A one-dimensional mixture of three Bose gases and one Fermi gas with contact repulsion

Spinless particles fill an infinite line, with ħ = 1, total density 1 and pair potentials λc δ(x − x′). We bound the ground-state energy per particle, E, at λ = 0.05, 0.2, 0.5 and 2.

Species | Density | Mass | c with A | c with B | c with C | c with D
A (boson) | 0.1 | 1 | 4 | 1 | 0 | 4
B (boson) | 0.5 | 2 | 1 | 2 | 1 | 1
C (boson) | 0.3 | 1.25 | 0 | 1 | 4 | 4
D (fermion) | 0.1 | 4 | 4 | 1 | 4 | –

Bounds on E and e(γ) are rounded outwards (lower ones down, upper ones up). Gaps come from the printed numbers.

A Lieb–Liniger gas of density n, inverse mass μ and coupling g has the energy density μn³e(γ)/2, with γ = g/(μn). Here e rises from γ at weak coupling to π²/3, and is enclosed from its integral equation, at the unrounded γ. The lowest state of any symmetry is bosonic, so this is a lower bound for any set of species that share μ and g. Split H into such pieces, where the μ's of those that hold a species add to at most its 1/mass, and the g's of those that hold a pair to at most its λc. The pieces' energies add to a lower bound. Like fermions never meet, so their coupling counts as ∞.

λ | Piece | n | μ | g | γ | e(γ) ≥ | Energy
0.05 | BCD | 0.9 | 0.16 | 0.05 | 0.347 | 0.2681 | 0.01564
0.05 | AB | 0.6 | 0.34 | 0.05 | 0.245 | 0.1974 | 0.00725
0.05 | CD | 0.4 | 0.09 | 0.072 | 2.00 | 1.050 | 0.00302
0.05 | A | 0.1 | 0.66 | 0.15 | 2.27 | 1.141 | 0.00038
0.05 | C | 0.3 | 0.55 | 0.078 | 0.473 | 0.3491 | 0.00259
So E ≥ 0.0288. Unused coupling: AD 0.2, CD 0.078.
0.2 | BCD | 0.9 | 0.22 | 0.2 | 1.01 | 0.6440 | 0.05164
0.2 | AB | 0.6 | 0.28 | 0.2 | 1.19 | 0.7290 | 0.02204
0.2 | CD | 0.4 | 0.03 | 0.073 | 6.08 | 1.929 | 0.00185
0.2 | A | 0.1 | 0.72 | 0.6 | 8.33 | 2.177 | 0.00078
0.2 | C | 0.3 | 0.55 | 0.527 | 3.19 | 1.401 | 0.01040
So E ≥ 0.0867. Unused coupling: AD 0.8, CD 0.527.
0.5 | BCD | 0.9 | 0.25 | 0.5 | 2.22 | 1.124 | 0.1024
0.5 | AB | 0.6 | 0.25 | 0.5 | 3.33 | 1.435 | 0.0387
0.5 | A | 0.1 | 0.75 | 1.5 | 20.0 | 2.724 | 0.0010
0.5 | C | 0.3 | 0.55 | 1.5 | 9.09 | 2.242 | 0.0166
So E ≥ 0.158. Unused coupling: AD 2, CD 1.5.
2 | BCD | 0.9 | 0.25 | 1.6 | 7.11 | 2.054 | 0.1872
2 | AB | 0.6 | 0.16 | 2 | 20.8 | 2.743 | 0.0474
2 | BC | 0.8 | 0.0892 | 0.4 | 5.61 | 1.862 | 0.0425
2 | A | 0.1 | 0.84 | 6 | 71.4 | 3.113 | 0.0013
2 | C | 0.3 | 0.4608 | 6 | 43.4 | 3.007 | 0.0187
So E ≥ 0.297. Unused coupling: AD 8, BD 0.4, CD 6.4.

From above, a group of species shares one Lieb–Liniger wavefunction, with μ averaged over its particles and g over its pairs. Groups that overlap are independent, and add the mean field λc n n′ for each two of their species. Separate domains divide the line; n is then the density inside one, and its energy is weighted by its share.

λ | Group | Domain (share) | n | μ | g | γ | e(γ) ≤ | Energy
0.05 | A | 1 (1) | 0.1 | 1 | 0.2 | 2.00 | 1.051 | 0.00053
0.05 | B | 1 (1) | 0.5 | 0.5 | 0.1 | 0.400 | 0.3030 | 0.00947
0.05 | C | 1 (1) | 0.3 | 0.8 | 0.2 | 0.833 | 0.5548 | 0.00599
0.05 | D | 1 (1) | 0.1 | 0.25 | ∞ | ∞ | 3.290 | 0.00041
Mean field adds 0.02050, so E ≤ 0.0369.
0.2 | A | 1 (0.82) | 5/41 | 1 | 0.8 | 6.56 | 1.991 | 0.00148
0.2 | B | 1 (0.82) | 25/41 | 0.5 | 0.4 | 1.31 | 0.7832 | 0.03640
0.2 | C | 1 (0.82) | 15/41 | 0.8 | 0.8 | 2.73 | 1.280 | 0.02056
0.2 | D | 2 (0.18) | 5/9 | 0.25 | ∞ | ∞ | 3.290 | 0.01269
Mean field adds 0.04878, so E ≤ 0.1200.
0.5 | A | 1 (0.86) | 5/43 | 1 | 2 | 17.2 | 2.648 | 0.0018
0.5 | B | 1 (0.86) | 25/43 | 0.5 | 1 | 3.44 | 1.462 | 0.0618
0.5 | C | 1 (0.86) | 15/43 | 0.8 | 2 | 7.17 | 2.062 | 0.0301
0.5 | D | 2 (0.14) | 5/7 | 0.25 | ∞ | ∞ | 3.290 | 0.0210
Mean field adds 0.1163, so E ≤ 0.231.
2 | A | 1 (0.39) | 10/39 | 1 | 8 | 31.2 | 2.908 | 0.0096
2 | C | 1 (0.39) | 10/13 | 0.8 | 8 | 13.0 | 2.486 | 0.1765
2 | B | 2 (0.51) | 50/51 | 0.5 | 4 | 8.16 | 2.162 | 0.2598
2 | D | 3 (0.1) | 1 | 0.25 | ∞ | ∞ | 3.290 | 0.0411
So E ≤ 0.487.

Method | λ = 0.05 | λ = 0.2 | λ = 0.5 | λ = 2
E ≥, pieces of one species (0.04 s per λ) | 0.0163 | 0.0451 | 0.074 | 0.115
E ≥, pieces of up to two species (0.09 s) | 0.0272 | 0.0805 | 0.144 | 0.263
E ≥, pieces of up to three species (0.1 s) | 0.0288 | 0.0867 | 0.158 | 0.297
E ≥, pieces of up to four species (0.1 s) | 0.0288 | 0.0867 | 0.158 | 0.297
E ≤, all independent | 0.0369 | 0.1272 | 0.280 | 0.936
E ≤, one group | 1.0117 | 1.0117 | 1.012 | 1.012
E ≤, all apart | 0.0686 | 0.1955 | 0.358 | 0.673
E ≤, best grouping | 0.0369 | 0.1200 | 0.231 | 0.487
best gap/upper bound | 22% | 28% | 32% | 39%